Cutting a seven-site cluster with 13 bonds into fragments: lower bounds in the attractive Hubbard model

The seven sites have one orbital each, and the 13 bonds are 1–2–…–7, 1–5, 2–4, 2–5, 2–7, 3–5, 4–6 and 4–7. The Hamiltonian is H = −t Σ hᵢⱼ + Σ εᵢnᵢ + U Σ nᵢ↑nᵢ↓, where hᵢⱼ = Σσ (c†ᵢσ cⱼσ + h.c.) hops along a bond. Here t = −1 and U = −6, so energies are in units of |t|. The site energy εᵢ is −3 on sites 2 and 5, and 0 elsewhere.

We bound E₀, the lowest energy of this finite lattice model with seven electrons, using interacting pieces of at most six sites.

Bounds are rounded outwards (lower ones down, upper ones up). Gaps and percentages come from the printed numbers.

From above, the best determinant found gives −33.880 and a Lanczos vector of spin 1/2 over 1225 determinants gives E₀ ≤ −34.358, with a hopping energy of −6.49. For a lower bound, put xᵢ = nᵢ − 1 and qᵢ = xᵢ²/2. Since Σxᵢ = 0, the on-site terms equal −6Σqᵢ − 3x₂ − 3x₅ − 6, and any multiple μΣxᵢ can be subtracted. If H is cut into pieces, E₀ is at least the sum of their lowest eigenvalues, each taken over all electron numbers N and spins S (Anderson's bound).

Start with the stars (a site and its neighbours). A piece that lies inside a larger one is dropped. Each term is shared equally among those of the three pieces that contain it. Here μ = −0.6, which leaves a constant of −6. Like pieces share a row.

piece | how many | N, S | energy ≥
0.5(h₁₂ + h₁₅ + h₄₆ + h₅₆) + (1/3)(h₂₃ + h₂₄ + h₂₅ + h₃₄ + h₃₅ + h₄₅) − 3(q₁ + q₆) − 2(q₂ + q₃ + q₄ + q₅) + 0.3(x₁ + x₆) − 0.8(x₂ + x₅) + 0.2(x₃ + x₄) | 2 | 4, 0 | −10.289
(1/3)(h₂₃ + h₂₄ + h₂₅ + h₃₄ + h₃₅ + h₄₅) + 0.5(h₂₇ + h₄₆ + h₄₇ + h₅₆) + h₆₇ − 2(q₂ + q₃ + q₄ + q₅) − 3(q₆ + q₇) − 0.8(x₂ + x₅) + 0.2(x₃ + x₄) + 0.3(x₆ + x₇) | 1 | 8, 0 | −10.511

So E₀ ≥ −6 − 2×10.289 − 10.511 = −37.089. The pieces' ground states disagree: ⟨h₃₄⟩ is −0.79 in {2, 3, 4, 5, 6, 7} but 0.08 in {1, 2, 3, 4, 5, 7} (the symmetry-averaged trial state has −0.74), and ⟨q₆⟩ is 0.374 in {2, 3, 4, 5, 6, 7} but 0.485 in {1, 2, 3, 4, 5, 6} (the trial state has 0.326). Moving a little of a term to the piece where it contributes the higher energy raises the sum.

The next table tunes the shares, then adds a free-electron piece that spans the whole graph (its minimum is −Σ|one-electron levels|), and then lets overlapping pieces trade terms Sᵢ·Sⱼ, xᵢxⱼ and longer hops that cancel in the sum. Each entry has its own tuned μ.

pieces | how many | sites in each | equal | tuned | free piece | trades | gap/hopping energy | seconds
bonds | 13 | 2 | −45.55 | −44.67 | −39.01 | −39.01 | 72% | 0.8
stars | 3 | 6 | −37.06 | −36.17 | −36.17 | −36.12 | 27% | 12
connected triples | 24 | 3 | −41.56 | −38.62 | −37.75 | −37.56 | 49% | 3.5
triangles and squares | 9 | 3–4 | −39.92 | −38.74 | −37.76 | −37.59 | 50% | 1.6
connected sets of four | 29 | 4 | −39.56 | −37.16 | −37.01 | −36.73 | 37% | 9.5
fused triangles and squares (joined in pairs where they share a bond) | 8 | 4–5 | −38.48 | −36.96 | −36.86 | −36.72 | 36% | 3.6

For the stars, the three steps remove 33%, 0% and 2% of the equal shares' gap. The connected triples end above the triangles and squares, although the latter have up to four sites.

Here is a whole certificate on the stars, with the shares from the column “tuned” rounded. Here μ = −0.3, which leaves a constant of −6. Copies are images under the symmetry (2↔5, 6↔7). A piece's slack is its mean in the symmetry-averaged trial state less its bound.

piece | copies | N, S | energy ≥ | slack
0.2(h₁₂ + h₂₅) + 0.8h₁₅ + 0.1(h₂₃ + h₃₄) + 0.7(h₃₅ + h₄₅) + 0.5h₅₆ − 3q₁ − 0.1q₂ − 1.3q₃ − 6.6q₅ + 0.15x₁ − 0.1x₂ − 1.8x₅ | 2 | 6, 0 | −8.312 | 0.151
0.2(h₂₃ + h₃₅) + 0.3(h₂₄ + h₄₅) + 0.6h₂₅ + 0.5(h₂₇ + h₅₆) + 0.8h₃₄ + h₄₆ + h₄₇ + h₆₇ + 0.7(q₂ + q₅) − 3.4q₃ − 6(q₄ + q₆ + q₇) − 0.8(x₂ + x₅) + 0.3(x₃ + x₄ + x₆ + x₇) | 1 | 6, 0 | −13.657 | 1.621

So E₀ ≥ −6 − 2×8.312 − 13.657 = −36.281. The slacks of all copies add up to 1.923, which is this certificate's gap, and 84% of that lies in the piece on {2, 3, 4, 5, 6, 7}. The best entry in the table of all the cuts gives −36.12 ≤ E₀ ≤ −34.358.